A one-dimensional cluster A₃BC with contact forces

The real line holds three bosons A of mass 1, one particle B of mass 2 and a fixed centre C. H = Σpᵢ²/2mᵢ + Σgᵢⱼδ(xᵢ − xⱼ) over ten pairs (ħ = 1), where g(AA) = −2, g(AB) = 1, g(AC) = −2 and g(BC) = −2. Is A₃BC stable, and where is the bottom E of its spectrum?

Decimal bounds are rounded outwards (lower ones down, upper ones up). Percentages come from the printed bounds.

A pair of reduced mass μ has the cusp exp(−κ|x|), with κ = −μg: κ(AA) = 2 × 1/2 = 1, κ(AB) = −1 × 2/3 = −2/3, κ(AC) = 2 × 1 = 2 and κ(BC) = 2 × 2 = 4. So A₂ is bound at −½ × 1 × 2 = −1, AC is bound at −½ × 2 × 2 = −2 and BC is bound at −½ × 4 × 2 = −4.

Share each particle's kinetic energy equally among its attractive pairs (three for A, one for B), which then have reduced masses μ(AA) = 3/2, μ(AC) = 3 and μ(BC) = 2. Dropping the AB repulsion leaves E ≥ −Σμg²/2 = −31.

Barta: E is at least the least Hψ/ψ of any positive ψ. The product ψ of the ten cusps cancels every δ, and decays in each gap at the rate a = Σκ of the pairs spanning it. With vᵢ = −∂ᵢ ln ψ/mᵢ, the ten orderings up to reflection have
ordering | a | v | Hψ/ψ = −Σ½mv² | probability
AAABC | 10/3, 14/3, 4, 10 | −10/3, −4/3, 2/3, −3, 0 | −47/3 | 7/110
AAACB | 10/3, 14/3, 4, 2 | −10/3, −4/3, 2/3, 0, 1 | −23/3 | 7/22
AABAC | 10/3, 14/3, 28/3, 10 | −10/3, −4/3, −7/3, −2/3, 0 | −109/9 | 3/110
AABCA | 10/3, 14/3, 28/3, 10/3 | −10/3, −4/3, −7/3, 0, 10/3 | −157/9 | 9/110
AACAB | 10/3, 14/3, 20/3, 2 | −10/3, −4/3, 0, 14/3, 1 | −55/3 | 21/110
AACBA | 10/3, 14/3, 20/3, 10/3 | −10/3, −4/3, 0, 5/3, 10/3 | −133/9 | 63/550
ABAAC | 10/3, 20/3, 28/3, 10 | −10/3, −5/3, −8/3, −2/3, 0 | −109/9 | 21/1100
ABACA | 10/3, 20/3, 28/3, 10/3 | −10/3, −5/3, −8/3, 0, 10/3 | −157/9 | 63/1100
ACAAB | 10/3, 28/3, 20/3, 2 | −10/3, 0, 8/3, 14/3, 1 | −21 | 21/220
BAAAC | 2, 20/3, 28/3, 10 | −1, −14/3, −8/3, −2/3, 0 | −47/3 | 7/220
The least value, in ACAAB, proves E ≥ −21. The probabilities go as 1/Πa, and averaging gives E ≤ −353/25 = −14.1200.

The v need not be a gradient. Squaring ∂ᵢ + mᵢvᵢ proves E ≥ −max Σ½mv² whenever the separation speeds of two neighbours, before and after their exchange, add up to at least −2g: 4 for AA, −2 for AB, 4 for AC and 4 for BC. The centre C keeps v = 0. The optimum rounds to this, with v reversed and negated in mirror images.
ordering | v | Σ½mv²
AAABC | −3.25, −1.25, 0.75, −3.02, 0 | 15.46415
AAACB | −4.65, −2.65, −0.65, 0, 0.98 | 15.49415
AABAC | −3.78, −1.78, −2.54, −0.77, 0 | 15.47645
AABCA | −3.21, −1.21, −2.09, 0, 3.23 | 15.46865
AACAB | −3.97, −1.97, 0, 3.35, 0.23 | 15.48505
AACBA | −3.49, −1.49, 0, 1.91, 3.03 | 15.43865
ABAAC | −4.18, −1.57, −2.81, −0.81, 0 | 15.4772
ABACA | −3.27, −1.39, −2.51, 0, 3.19 | 15.51665
ACAAB | −3.24, 0, 2.03, 4.03, 0.15 | 15.4522
BAAAC | −0.15, −4.76, −2.76, −0.76, 0 | 15.4489
In AACAB, for instance, AA has 2 × 2 = 4, AC has 1.97 + 2.03 = 4 with ACAAB, CA has 3.35 + 0.65 = 4 with AAACB and AB has −3.12 + 1.12 = −2 with AACBA. Hence E ≥ −15.51665.

For an upper bound, let the rate in a gap depend freely on the two groups that it separates: a = 3.9 for A–A₂BC, 0.01 for B–A₃C, 6.9 for C–A₃B, 6.1 for A₂–ABC, 3.9 for AB–A₂C, 6.2 for AC–A₂B and 6.9 for BC–A₃.
ordering | probability, rounded to sum to 1 | v | Σ½mv² | contacts Σga
AAABC | 0.0003 | −3.9, −2.2, −0.8, 0, 0 | 10.35 | −7.8 − 12.2 + 6.9 − 13.8 = −26.9
AAACB | 0.1815 | −3.9, −2.2, −0.8, 0, 0.005 | 10.35 | −7.8 − 12.2 − 13.8 − 0.02 = −33.82
AABAC | 0.0003 | −3.9, −2.2, −0.05, −0.7, 0 | 10.27 | −7.8 + 6.1 + 6.2 − 13.8 = −9.3
AABCA | 0.0005 | −3.9, −2.2, −0.05, 0, 3.9 | 17.63 | −7.8 + 6.1 − 12.4 − 7.8 = −21.9
AACAB | 0.3210 | −3.9, −2.2, 0, 3.89, 0.005 | 17.59 | −7.8 − 12.2 − 7.8 + 0.01 = −27.79
AACBA | 0.0008 | −3.9, −2.2, 0, 0, 3.9 | 17.63 | −7.8 − 12.2 − 7.8 + 3.9 = −23.9
ABAAC | 0.0005 | −3.9, 0, −2.3, −0.7, 0 | 10.50 | 3.9 + 3.9 − 12.4 − 13.8 = −18.4
ABACA | 0.0008 | −3.9, 0, −2.3, 0, 3.9 | 17.86 | 3.9 + 3.9 − 12.4 − 7.8 = −12.4
ACAAB | 0.3158 | −3.9, 0, 2.3, 3.89, 0.005 | 17.82 | −7.8 − 12.4 − 7.8 + 0.01 = −27.99
BAAAC | 0.1785 | −0.005, −3.89, −2.3, −0.7, 0 | 10.46 | 0.01 − 7.8 − 12.4 − 13.8 = −33.99
The unrounded entries give E ≤ −14.9588, and sums of 3, 8 and 24 such functions, with identical particles told apart and then symmetrized, give −15.0764, −15.1114 and −15.1193 (3.1 s).

Against E ≤ −15.1193, relative gaps are 105% for shared kinetic energy, 39% for Barta and 2.3% for the unrounded v, whose bound is −15.4706 (30 ms). Dropping the AB repulsion lowers that to −19.282.

The same bound on the fragments gives thresholds of at least −15.2990 for B + A₃C, at least −8.1912 for A + A₂BC, −8 for BC + A₃, at least −6.7600 for AB + A₂C, at least −5.9262 for A₂ + ABC, at least −4.0001 for C + A₃B and at least −3.0001 for AC + A₂B. The upper bound is not below the value for B + A₃C, so stability is left open.